⁶⁰Cu in the f7/2–p3/2 shell model with a Gaussian force

⁶⁰Cu is modelled as nine protons and eleven neutrons outside an inert ⁴⁰Ca core, in the finite basis of the orbits 0f7/2 and 1p3/2 at ε = 0 and 2.1 MeV. They interact only through the force v exp(−r₁₂²/(0.6 b)²), for oscillator orbitals of length b, with v = −60, −60, 0 and 0 MeV in triplet-even, singlet-even, triplet-odd and singlet-odd states. Bound the ground-state energy E, the lowest of 276 levels.

Bounds are rounded outwards (lower ones down, upper ones up). Gaps come from the printed numbers.

Diagonal elements of the interaction V, in MeV:
f7/2–f7/2, J = 0…7: −1.76, −0.95, −0.50, −0.52, −0.26, −0.53, −0.16, −1.13
f7/2–p3/2, J = 2…5: −0.48, −0.55, −0.11, −1.05 (T = 0) and −0.72, −0.03, −0.25, 0 (T = 1)
p3/2–p3/2, J = 0…3: −1.30, −0.80, −0.34, −1.03
Between J = 0 pairs in f7/2, p3/2, V ≈ [−1.76, −0.65; −0.65, −1.30].

Average over all determinants of protons (f7/2)⁸ (p3/2)¹, neutrons (f7/2)⁸ (p3/2)³. Pair counts times means of the unrounded V, isospin 0 then 1, are 36·(−0.8139) + 84·(−0.3111) for f7/2–f7/2, 16·(−0.5880) + 48·(−0.1907) for f7/2–p3/2 and 1.875·(−0.9617) + 4.125·(−0.5033) for p3/2–p3/2. With Σε = 8.4, this centroid gives E ≤ −69.47.

H is the sum over 190 pairs of V + (ε₁ + ε₂)/19, whose lowest eigenvalues, with their (J, T), are at least −2.153 (0, 1), −1.208 (5, 0), −1.175 (1, 0), −1.134 (7, 0), −1.117 (3, 0), −0.950 (2, 1), −0.684 (0, 1), −0.477 (3, 0), −0.374 (2, 0) and −0.361 (4, 1). So E ≥ 190·(−2.153) ≥ −409.07. By Yang's bound one pair state holds at most 20·6/(2·24) = 5/2 pairs, so filling the multiplets gives E ≥ (15/2)·(−2.153) + (55/2)·(−1.208) + (15/2)·(−1.175) + (75/2)·(−1.134) + (35/2)·(−1.117) + (75/2)·(−0.950) + (15/2)·(−0.684) + (35/2)·(−0.477) + (25/2)·(−0.374) + (35/2)·(−0.361) ≥ −180.35.

Minimizing ⟨H⟩ over two-body density matrices that obey necessary conditions gives a lower bound. Coupled to good angular momentum, the matrix has 30 entries, with ⟨T²⟩ ≥ 2. D, Q and G require ⟨O†O⟩ ≥ 0 for O = aa, a†a† and a†a, and T1 and T2 require ⟨O†O + OO†⟩ ≥ 0 for a†a†a† and a†a†a, in blocks labelled by the rank and isospin of O. Where a row's optimum clearly violates a block not yet imposed, one is named. The last row gives up isospin averaging, to fix exactly Z = 9 valence protons.
conditions | blocks, largest size | E ≥ | gap | violated eigenvalue | time
D | 12, 3 | −409.02 | 15270% | G(1, 0): −16 | 20 ms
DQ | 24, 3 | −75.45 | 245% | G(1, 0): −0.78 | 30 ms
DG | 28, 4 | −73.24 | 145% | Q(4, 0): −0.17 | 30 ms
DQG | 40, 4 | −71.31 | 58% | T2(1/2, 1/2): −0.014 | 40 ms
+T1 | 58, 12 | −71.31 | 58% | T2(1/2, 1/2): −0.014 | 90 ms
+T2 | 79, 34 | −71.17 | 52% | – | 0.3 s
+sharp Z | 86, 68 | −70.26 | 11% | – | 2 s
From above, Hartree–Fock (0.2 s) gives −69.65 and diagonalization (276 states, 70 ms) gives −70.02. So −70.26 ≤ E ≤ −70.02 MeV, with the lower bound from the +sharp Z row, whose own certificate isn't printed. Gaps to that upper bound are shares of 2.22 MeV, the depth of V's lowest eigenvalue.

In the trial state, the DQG certificate's squares make up its gap of 1.29 MeV (G 90%, Q 10%). Of its 16 G blocks, these matter most. Listed, from unrounded values, are the lowest eigenvalue at the DQ optimum, the MeV lost if the block is dropped, its squares' value in the trial state, and the main transitions in its leading square.
block | eigenvalue | loss | value | transitions
(3, 0) | −0.78 | 0.83 | 0.83 | 59% f7/2→f7/2, 39% p3/2→p3/2
(1, 0) | −0.78 | 0.43 | 0.20 | 100% f7/2→f7/2
(2, 0) | −0.24 | 0.076 | 0.05 | 94% p3/2→f7/2, 5% f7/2→p3/2
(5, 0) | −0.24 | 0.019 | 0.07 | 91% p3/2→f7/2, 7% f7/2→f7/2

The orbits' occupations (uncertified), and the number of pairs in the fullest J = 0 isotriplet, with I the total spin:
optimum | f7/2 | p3/2 | pairs | ⟨I²⟩
DQ | 15.14 | 4.86 | 7.22 | −50.6
DQG | 15.74 | 4.26 | 3.25 | 0.0
+T1 | 15.74 | 4.26 | 3.25 | 0.0
+T2 | 15.84 | 4.16 | 3.10 | 0.1
Hartree–Fock | 16.00 | 4.00 | 3.00 | 9.0
diagonalization | 15.93 | 4.07 | 3.00 | 6.0

With ⟨H⟩ ≤ −70.02 added, the last rung proves that the lowest state has, on average, 15.29 to 15.98 nucleons in f7/2 and 4.02 to 4.71 in p3/2.